Barta bounds for the 3dδ level of FHe¹⁰⁺ at R = 1.5

An electron in ℝ³ has H = −½Δ − 9/r_A − 2/r_B in atomic units, with A and B fixed 1.5 apart. With ξ = (r_A+r_B)/1.5 and η = (r_B−r_A)/1.5, 3dδ is ρ²e^(2iφ)f(ξ)g(η), in cylindrical ρ and φ, where f has no node and g has no node. We enclose its energy E without any integral.

Bounds are rounded outwards (lower ones down, upper ones up). Gaps come from the printed bounds.

The atomic ψ = ρ²e^(2iφ)exp(−3r_A) has Hψ/ψ = −9/2 − 2/r_B, which has no floor. With both cusps, ρ²e^(2iφ)exp(−3r_A − (2/3)r_B) has Hψ/ψ = −85/18 − 2cos θ, where AB subtends θ at the electron, so −121/18 ≤ E ≤ −49/18.

For E = −(8/9)p², 2r_Ar_B(H−E) acts on fg as the sum of
X = −(ξ²−1)∂² − 6ξ∂ + p²(ξ²−1) − 16.5ξ and Y = −(1−η²)∂² + 6η∂ + p²(1−η²) − 10.5η.
X's lowest eigenvalue α and Y's lowest β grow with p and cancel at 3dδ, so α + β ≥ 0 at some p proves E ≥ −(8/9)p². By Barta's inequality they lie within the ranges of Xf/f and Yg/g for positive trial functions.

From below, take p = 2.54, t = (ξ−1)/(ξ+1) in [0,1), and f = (ξ+1)^(0.25) e^(−2.54ξ)h(t). Then Xf/f has the term (5.08×3.25 − 16.5)ξ ≥ 0.01, and the rest is −2.02 − 0.5625t − [t(1−t)²h″ + (3 − 11.66t − 1.5t²)h′]/h. Put h = exp(∫v dt) with v = 0.04. That makes the rest
−2.14 − 0.0977t + 0.0632t² − 0.0016t³,
whose turning and end values are −2.1400 at t = 0, −2.1785 at 0.80 and −2.1761 at 1. Adding the ξ term's 0.01, α ≥ −2.169.
Put g = exp(∫v dη) with v = 1.81 + 0.43η. Then Yg/g = 6.4516 − 10.5η − 6.4516η² − (1−η²)(3.7061 + 1.5566η + 0.1849η²) + 6η(1.81 + 0.43η)
= 2.7455 − 1.1966η − 0.3504η² + 1.5566η³ + 0.1849η⁴,
whose turning and end values are 2.2200 at η = −1, 3.0788 at −0.45, 2.2571 at 0.56 and 2.9400 at 1. So β ≥ 2.220, α + β ≥ 0.051, and E ≥ −(8/9)(2.54)² ≥ −5.735. Here and below, coefficients are shown rounded, but each step and value uses the exact ones.

From above, take p = 2.51, and f = (ξ+1)^(0.28) e^(−2.51ξ)h(t). Then Xf/f has the term (5.02×3.28 − 16.5)ξ ≤ −0.0344, and the rest is −2.2456 − 0.6384t − [t(1−t)²h″ + (3 − 11.48t − 1.56t²)h′]/h. Put h = exp(∫v dt) with v = 0.05. That makes the rest
−2.3956 − 0.0669t + 0.083t² − 0.0025t³,
whose turning and end values are −2.3956 at t = 0, −2.4092 at 0.41 and −2.3820 at 1. Adding the ξ term's −0.0344, α ≤ −2.416.
Put g = exp(∫v dη) with v = 1.97 + 0.17η. Then Yg/g = 6.3001 − 10.5η − 6.3001η² − (1−η²)(4.0509 + 0.6698η + 0.0289η²) + 6η(1.97 + 0.17η)
= 2.2492 + 0.6502η − 1.2581η² + 0.6698η³ + 0.0289η⁴,
whose turning and end values are −0.3000 at η = −1, 2.3520 at 0.37, 2.3188 at 0.82 and 2.3400 at 1. So β ≤ 2.353, α + β ≤ −0.063, and E ≤ −(8/9)(2.51)² ≤ −5.600.

At p = 2.54, α's floor −2.169 becomes −2.58 without the coefficient 0.04. At p = 2.54, β's floor 2.220 becomes −7.92 without the coefficient 1.81 and −0.36 without the coefficient 0.43. Without (ξ+1)^(0.25), Xf/f would fall like −1.26ξ and give no bound.

Tuning p and the polynomials in the two exponents, of the listed degrees in t and η, gives these bounds on E. It starts from a fit to the finite-difference results below. The slack is how far the floors lie under α and β at the true p.
degrees | lower | upper | gap/(−E) | slack under α, β | time
0, 0 | −14.5 | −2.8 | 207% | 0.5, 13 | 4 ms
0, 1 | −6.73 | −5.54 | 21% | 0.5, 2 | 30 ms
1, 2 | −5.700 | −5.631 | 1.2% | 0.0008, 0.2 | 80 ms
1, 3 | −5.657 | −5.642 | 0.27% | 0.0008, 0.03 | 80 ms
2, 4 | −5.64861 | −5.64787 | 0.013% | 4×10⁻⁵, 0.001 | 80 ms
3, 6 | −5.648152 | −5.648133 | 0.00034% | <10⁻⁶, 2×10⁻⁵ | 0.1 s
4, 8 | −5.64814680 | −5.64814592 | 1.6×10⁻⁵% | <10⁻⁶, 1×10⁻⁶ | 0.2 s

Finite differences, uncertified, give E ≈ −5.64815 and α = −β ≈ −2.350. At degree 2, the best Yg/g touches its floor at −1.00 (weight 0.07) and 0.55 (weight 0.93), the weights being the Lagrange multipliers of the search for the highest floor. As a distribution these have ⟨η⟩ = 0.44 and ⟨η²⟩ = 0.35, against the true 0.47 and 0.30.